Frustrating spins 1 and 7/2 on a centred triangle

Sites 1, 2 have spin s = 7/2; sites 3, 4 have spin s = 1. H = Σ J Sᵢ·Sⱼ over 6 bonds:
J = 3 on 1–3, 1–4
J = 1 on 1–2
J = x on 2–3, 2–4, 3–4
As x rises from 0, bound the first point x* at which the ground state's total spin changes.

Bounds are rounded outwards (lower ones down, upper ones up), and the intercepts and slopes of the states' lines are rounded up. Percentages come from the printed bounds.

Write H = A + xB. For x ≤ 0, Lieb–Mattis applies to the sublattices {1} and {2,3,4}, of spins 7/2 and 7/2 + 2×1 = 11/2, so S = 2. Let E be the lowest energy with S = 2, and F that of the other 9 sectors. Certified diagonalization (<0.1 s) gives, at x = 0:
S | multiplets | energy ≥ | slope ⟨B⟩ ≤
0 | 3 | −21.751 | −1.999
1 | 7 | −31.716 | 2.173
2 | 9 | −39.994 | 7.644
3 | 9 | −35.800 | 7.099
4 | 9 | −30.073 | 6.365
5 | 9 | −22.616 | 5.510
The 4 sectors left out have energy ≥ −12.906.

Split B into solvable pieces, with S(…) summing spins:
  0.5 S(2,3,4)² ≥ 0.5×(3/2)×(5/2) = 1.875
Subtract the squares' s(s+1) terms, 0.5×15.75 + 1×2 = 9.875. So B ≥ 1.875 − 9.875 = −8. By Weyl, F ≥ −35.8 − 8x while E's state at x = 0 gives E ≤ −39.993 + 7.644x, so x* ≥ 4.193/15.644 ≥ 0.268.

E and F are concave, so they lie above their chords and below their states' lines ⟨A⟩ + x⟨B⟩. The spin holds while one of E's lines is under F's chords, and has changed once one of F's lines is under E's chords. A coarse scan first finds the spin changed at x = 3, so start there.
x = 3: E ≥ −32.751 with line −20.749 − 3.999x, and F ≥ −33.751 (S = 3) with line −18.749 − 4.999x.
  −39.993 + 7.644x minus F's chord is −4.193 at 0 and 16.69 at 3, so x* ≥ 3×4.193/20.883 ≥ 0.60.
  −18.749 − 4.999x minus E's chord is 21.245 at 0 and −0.995 at 3, so x* ≤ 3×21.245/22.24 ≤ 2.87.
x = 2: E ≥ −29.937 with line −27.738 − 1.099x, and F ≥ −29.64 (S = 3) with line −23.916 − 2.861x.
  −39.993 + 7.644x minus F's chord is −4.193 at 0 and 4.935 at 2, so x* ≥ 2×4.193/9.128 ≥ 0.91.
  −18.749 − 4.999x minus E's chord is 1.19 at 2 and −0.995 at 3, so x* ≤ 2 + 1×1.19/2.185 ≤ 2.55.
x = 1.5: E ≥ −30.269 with line −34.62 + 2.902x, and F ≥ −29.089 (S = 1) with line −30.465 + 0.918x.
  [0, 1.5] is safe: at worst, where two of E's lines meet at 5.373/4.742, −31.331 < −30.731.
  [1.5, 2] is safe: at worst, at 2, −29.936 < −29.640.
  −27.738 − 1.099x minus F's chord is −0.296 at 2 and 2.716 at 3, so x* ≥ 2 + 1×0.296/3.012 ≥ 2.09.
x = 2.3: E ≥ −30.467 with line −25.081 − 2.341x, and F ≥ −30.641 (S = 3) with line −22.008 − 3.752x.
  −27.738 − 1.099x minus F's chord is −0.296 at 2 and 0.3753 at 2.3, so x* ≥ 2 + 0.3×0.296/0.6713 ≥ 2.132.
  −22.008 − 3.752x minus E's chord is 0.425 at 2 and −0.1706 at 2.3, so x* ≤ 2 + 0.3×0.425/0.5956 ≤ 2.215.
x = 2.15: E ≥ −30.1554 with line −26.3111 − 1.7879x, and F ≥ −30.1066 (S = 3) with line −22.906 − 3.349x.
  [2, 2.15] is safe: at worst, at 2.15, −30.155 < −30.107.
  −26.3111 − 1.7879x minus F's chord is −0.048485 at 2.15 and 0.21773 at 2.3, so x* ≥ 2.15 + 0.15×0.048485/0.266215 ≥ 2.177.
  −22.906 − 3.349x minus E's chord is 0.04905 at 2.15 and −0.1417 at 2.3, so x* ≤ 2.15 + 0.15×0.04905/0.19075 ≤ 2.189.
x = 2.195: E ≥ −30.2399 with line −25.9245 − 1.9659x, and F ≥ −30.2602 (S = 3) with line −22.6261 − 3.4779x.
  −25.9245 − 1.9659x minus F's chord is −0.044585 at 2.15 and 0.0205495 at 2.195, so x* ≥ 2.15 + 0.045×0.044585/0.0651345 ≥ 2.1808.
  −22.6261 − 3.4779x minus E's chord is 0.051815 at 2.15 and −0.0201905 at 2.195, so x* ≤ 2.15 + 0.045×0.051815/0.0720055 ≤ 2.1824.

So 2.1808 ≤ x* ≤ 2.1824. The width is 0.073% of the lower end, and Weyl's bound reached 12% of that end. To first order in x, S = 1 would cross at (−31.716 + 39.994)/(7.644 − 2.173) ≈ 1.51. Classical spins start to cant near 1.11. Further diagonalization finds a ground state with S = 3 at x = 2.19; S = 3 or 4 (tied to rounding) at x = 3; S = 5 at x = 5 and 10.